A ladder of bounds on the lowest ¹Σg⁺, ³Σu⁺ and ¹Σu⁺ levels of two electrons on four charges 1/2 (line with spacings R, 2R/3 and R, R = 3 bohr)

Two electrons move in the continuum around fixed point charges: X(1), X(2), X(3) and X(4) lie on a line in that order, with spacings R, 2R/3 and R, where R = 3. In atomic units Ĥ = h₁ + h₂ + 1/r₁₂, with h = −∇²/2 − (1/2)/r_X(1) − (1/2)/r_X(2) − (1/2)/r_X(3) − (1/2)/r_X(4). Energies omit the Coulomb energy among the centres, (1/4)/2 + 2·(1/4)/3 + 2·(1/4)/5 + (1/4)/8 ≈ 0.423. The point group is D∞h, of whose rotations about the z axis only multiples of 45° are used to sort the states. In each of the sectors ¹Σg⁺ (totally symmetric), ³Σu⁺ (transforming like z) and ¹Σu⁺, the levels are E₀ ≤ E₁ ≤ …, with each multiplet counted once. Enclose E₀.

Bounds are rounded outwards (lower ones and ρ down, upper ones up). Percentage gaps come from the printed numbers.

The simplest bound unites the centres. With the hydrogen-like g_A = −∇²/2 − 2/r_A, h = (1/4)g_X(1) + (1/4)g_X(2) + (1/4)g_X(3) + (1/4)g_X(4), so dropping the repulsion and filling each g's shells gives at least −4 for singlets (1s²) and −2.5 for triplets (1s 2s). The states of h below −0.09 are counted by the eigenvalues above 1 of its Birman–Schwinger kernel. Expanding that in 1540 Sturmians, with a bound on the rest, shows that eigenvalue number 32 is at most 0.969, so there are only 31: 6×σg + 5×σu + 4×πu + 2×πg + 2×δg + δu + φu. Gaussian orbitals |i⟩ approximate those, and 2×πu + 2×σg + πg + 2×σu + δg more allow for correlation. Bounds on their residuals prove h ≥ Σ eᵢ|i⟩⟨i| − 0.09(1 − P), where P projects on all 43. These are the main ones used below, with their radius about the centre of charge, their mean inverse distance from each kind of centre (which shows where they sit) and their e:

orbital | √⟨r²⟩ | ⟨1/r_X(1)⟩ | ⟨1/r_X(2)⟩ | e
1σg | 2.40 | 0.27 | 0.60 | −0.6243
1σu | 3.90 | 0.37 | 0.35 | −0.4560
2σg | 4.82 | 0.36 | 0.30 | −0.3468
3σg | 6.1 | 0.18 | 0.21 | −0.2361
2σu | 7.0 | 0.20 | 0.25 | −0.2132
3σu | 8.1 | 0.19 | 0.17 | −0.1526

¹Σg⁺ has 8·9/2 (σg⊗σg) + 7·8/2 (σu⊗σu) + 6·7/2 (πu⊗πu) + 3·4/2 (πg⊗πg) + 3·4/2 (δg⊗δg) + 1·2/2 (δu⊗δu) + 1·2/2 (φu⊗φu) = 99 configurations. ³Σu⁺ has 8·7 (σg⊗σu) + 6·3 (πu⊗πg) + 3·1 (δg⊗δu) = 77 configurations. ¹Σu⁺ has 8·7 (σg⊗σu) + 6·3 (πu⊗πg) + 3·1 (δg⊗δu) = 77 configurations. Without repulsion a configuration has its bare energy, the sum of its e. A state with an electron outside P is only known to lie above −0.6243 − 0.09 = −0.7143, a ceiling on every bound from these orbitals. Bazley's projection restores part of the repulsion: by Cauchy–Schwarz, 1/r₁₂ is at least the operator that is (Q r₁₂ Q)⁻¹ on a set Q of configurations and 0 elsewhere, so that replacement lowers every level.

Alone in Q, a configuration is lifted by 1/⟨r₁₂⟩, which is less than its true ⟨1/r₁₂⟩, while the others stay at their bare energies. The lowest few are:

sector | configuration | bare | ⟨r₁₂⟩ | bare + 1/⟨r₁₂⟩ | ⟨1/r₁₂⟩
¹Σg⁺ | (1σg)² | −0.6243 − 0.6243 = −1.2486 | 3.059 | −0.92 | 0.435
¹Σg⁺ | 1σg 2σg | −0.6243 − 0.3468 = −0.9711 | 4.812 | −0.76 | 0.307
¹Σg⁺ | (1σu)² | −0.4560 − 0.4560 = −0.9120 | 4.914 | −0.71 | 0.297
¹Σg⁺ | 1σg 3σg | −0.6243 − 0.2361 = −0.8604 | 6.087 | −0.70 | 0.208
³Σu⁺ | 1σg 1σu | −0.6243 − 0.4560 = −1.0803 | 4.867 | −0.87 | 0.238
³Σu⁺ | 1σg 2σu | −0.6243 − 0.2132 = −0.8375 | 6.821 | −0.69 | 0.185
³Σu⁺ | 1σu 2σg | −0.4560 − 0.3468 = −0.8028 | 6.941 | −0.66 | 0.182
³Σu⁺ | 1σg 3σu | −0.6243 − 0.1526 = −0.7769 | 7.789 | −0.65 | 0.156
¹Σu⁺ | 1σg 1σu | −0.6243 − 0.4560 = −1.0803 | 3.553 | −0.80 | 0.371
¹Σu⁺ | 1σg 2σu | −0.6243 − 0.2132 = −0.8375 | 6.699 | −0.69 | 0.232
¹Σu⁺ | 1σu 2σg | −0.4560 − 0.3468 = −0.8028 | 4.081 | −0.56 | 0.347
¹Σu⁺ | 1σg 3σu | −0.6243 − 0.1526 = −0.7769 | 7.771 | −0.65 | 0.165

With Q made of all configurations of the lowest orbitals (33 s in all), each sector's first two levels are bounded as follows:

orbitals | size of Q in ¹Σg⁺ | E₀ ≥ | E₁ ≥ | size of Q in ³Σu⁺ | E₀ ≥ | E₁ ≥ | size of Q in ¹Σu⁺ | E₀ ≥ | E₁ ≥
1 | 1 | −0.9711 | −0.9218 | 0 | −1.0803 | −0.8375 | 0 | −1.0803 | −0.8375
2 | 2 | −0.9711 | −0.9214 | 1 | −0.8749 | −0.8375 | 1 | −0.8375 | −0.8028
3 | 4 | −0.9259 | −0.8604 | 2 | −0.8714 | −0.8375 | 2 | −0.8375 | −0.7990
5 | 5 | −0.9242 | −0.8604 | 2 | −0.8714 | −0.8375 | 2 | −0.8375 | −0.7990
7 | 10 | −0.9232 | −0.7846 | 6 | −0.8701 | −0.7769 | 6 | −0.8028 | −0.7769
13 | 14 | −0.9225 | −0.7846 | 8 | −0.8696 | −0.7769 | 8 | −0.8016 | −0.7769
18 | 29 | −0.9221 | −0.7429 | 18 | −0.8693 | −0.7432 | 18 | −0.8014 | −0.7432
31 | 54 | −0.9216 | −0.7422 | 40 | −0.8689 | ceiling | 40 | −0.8009 | ceiling
37 | 75 | −0.9199 | −0.7407 | 59 | −0.8680 | ceiling | 59 | −0.7985 | ceiling
43 | 99 | −0.9174 | −0.7373 | 77 | −0.8671 | ceiling | 77 | −0.7980 | ceiling

For a normalized ψ of K symmetrized correlated Gaussians, λ = ⟨Ĥ⟩ is an upper bound and r = (Ĥ − λ)ψ is the residual. If λ < ρ ≤ E₁, then (Ĥ − E₀)(Ĥ − ρ) ≥ 0, which gives Temple's E₀ ≥ λ − ‖r‖²/(ρ − λ). Even with half its kinetic energy, h is certified to stay above −0.83. So with T the electrons' kinetic energy and any s > 0, Ĥ + c ≥ (T + s)/2 for c = 1.66 + s/2. Dividing the product by Ĥ + c discounts the residual's short wavelengths, and gives the weighted bound E₀ ≥ λ − μ(ρ + c)/(ρ − λ) for a certified μ ≥ 2⟨r|(T + s)⁻¹|r⟩. Both norms are rounded up far enough to cover the rounding of λ.

¹Σg⁺ has ρ = −0.738, s = 0.5 and c = 1.91:

K | λ | ‖r‖² | μ | Temple's bound | weighted bound | seconds
4 | −0.900 | 0.0720 | 0.0223 | −1.345 | −1.062 | 0.2
8 | −0.9097 | 0.0474 | 0.00715 | −1.186 | −0.9586 | 0.5
16 | −0.9123 | 0.0270 | 0.00160 | −1.068 | −0.9231 | 1.4
32 | −0.91291 | 0.0139 | 0.000290 | −0.9924 | −0.91486 | 3.2
64 | −0.913012 | 0.00447 | 3.05×10⁻⁵ | −0.9386 | −0.913217 | 8.4
128 | −0.9130229 | 0.00160 | 2.62×10⁻⁶ | −0.92217 | −0.9130405 | 25
256 | −0.91302385 | 0.000769 | 2.51×10⁻⁷ | −0.91742 | −0.91302554 | 98

In the last row ρ − λ = 0.17502385, so the weighted bound subtracts 2.51×10⁻⁷·1.172/0.17502385 ≤ 0.00000169.

³Σu⁺ has ρ = −0.715, s = 0.5 and c = 1.91:

K | λ | ‖r‖² | μ | Temple's bound | weighted bound | seconds
4 | −0.856 | 0.0687 | 0.0176 | −1.344 | −1.006 | 0.2
8 | −0.8633 | 0.0430 | 0.00535 | −1.154 | −0.9065 | 0.5
16 | −0.8651 | 0.0245 | 0.00149 | −1.029 | −0.8770 | 1.3
32 | −0.86570 | 0.0114 | 0.000218 | −0.9414 | −0.86743 | 2.8
64 | −0.865781 | 0.00474 | 2.45×10⁻⁵ | −0.8973 | −0.865976 | 8.1
128 | −0.8657901 | 0.00164 | 1.81×10⁻⁶ | −0.8767 | −0.8658045 | 25
256 | −0.86579068 | 0.000652 | 2.29×10⁻⁷ | −0.87012 | −0.86579250 | 97

In the last row ρ − λ = 0.15079068, so the weighted bound subtracts 2.29×10⁻⁷·1.195/0.15079068 ≤ 0.00000182.

¹Σu⁺ has ρ = −0.715, s = 0.5 and c = 1.91:

K | λ | ‖r‖² | μ | Temple's bound | weighted bound | seconds
4 | −0.781 | 0.0782 | 0.0277 | −1.97 | −1.283 | 0.3
8 | −0.7898 | 0.0545 | 0.00977 | −1.519 | −0.9459 | 0.6
16 | −0.7936 | 0.0346 | 0.00284 | −1.234 | −0.8368 | 1.3
32 | −0.79467 | 0.0165 | 0.000441 | −1.002 | −0.80129 | 3.3
64 | −0.794832 | 0.00696 | 5.56×10⁻⁵ | −0.8821 | −0.795665 | 9.0
128 | −0.7948522 | 0.00273 | 4.96×10⁻⁶ | −0.8291 | −0.7949265 | 27
256 | −0.79485393 | 0.000921 | 5.00×10⁻⁷ | −0.8064 | −0.79486142 | 98

In the last row ρ − λ = 0.07985393, so the weighted bound subtracts 5.00×10⁻⁷·1.195/0.07985393 ≤ 0.00000749.

Here are the lower bounds together. In brackets is each one's gap to the best upper bound, relative to the ionization energy (the ion's ground energy, from a separate trial function, less this level's upper bound: −0.624 + 0.913 = 0.289 for ¹Σg⁺, −0.624 + 0.865 = 0.241 for ³Σu⁺, −0.624 + 0.794 = 0.170 for ¹Σu⁺).

method | ¹Σg⁺ | ³Σu⁺ | ¹Σu⁺
united centres | −4 (1068%) | −2.5 (678%) | −4 (1885%)
bare | −1.2486 (116%) | −1.0803 (89%) | −1.0803 (168%)
Bazley, one configuration | −0.9711 (20%) | −0.8749 (3.8%) | −0.8375 (25%)
Bazley, 43 orbitals | −0.9174 (1.5%) | −0.8671 (0.54%) | −0.7980 (1.9%)
Temple | −0.91742 (1.5%) | −0.87012 (1.8%) | −0.8064 (6.8%)
weighted | −0.91302554 (0.00058%) | −0.86579250 (0.00076%) | −0.79486142 (0.0044%)
E₀ ∈ | [−0.91302554, −0.91302385] | [−0.86579250, −0.86579068] | [−0.79486142, −0.79485393]

³Σu⁺ − ¹Σg⁺ is in [0.04723135, 0.04723486], and the first row whose bound on ³Σu⁺ proves that order is "Bazley, one configuration". ¹Σu⁺ − ¹Σg⁺ is in [0.11816243, 0.11817161], and the first row whose bound on ¹Σu⁺ proves that order is "Bazley, one configuration". Adding at most 0.423 for the centres puts ¹Σg⁺ below −0.490, at least 0.240 below separated centres with one 1s electron on a charge 1/2 and one 1s electron on another charge 1/2 (−1/8 − 1/8 = −0.25), which is not the only way to break up. Adding at most 0.423 for the centres puts ³Σu⁺ below −0.442, at least 0.192 below separated centres with one 1s electron on a charge 1/2 and one 1s electron on another charge 1/2. The lowest triplet is ³Σu⁺, as the same methods give ³Σg⁺ ≥ −0.7696, ³Πu ≥ −0.7303 and at least −0.7143 in every other sector. The last trial functions have these means, which are not bounds (Σ runs over the electrons, and equivalent centres are averaged):

state | kinetic energy | r₁₂ | 1/r₁₂ | Σ1/r_X(1) | Σ1/r_X(2)
¹Σg⁺ | 0.363 | 4.81 | 0.255 | 0.596 | 0.935
³Σu⁺ | 0.424 | 5.88 | 0.193 | 0.656 | 0.827
¹Σu⁺ | 0.424 | 5.44 | 0.221 | 0.590 | 0.849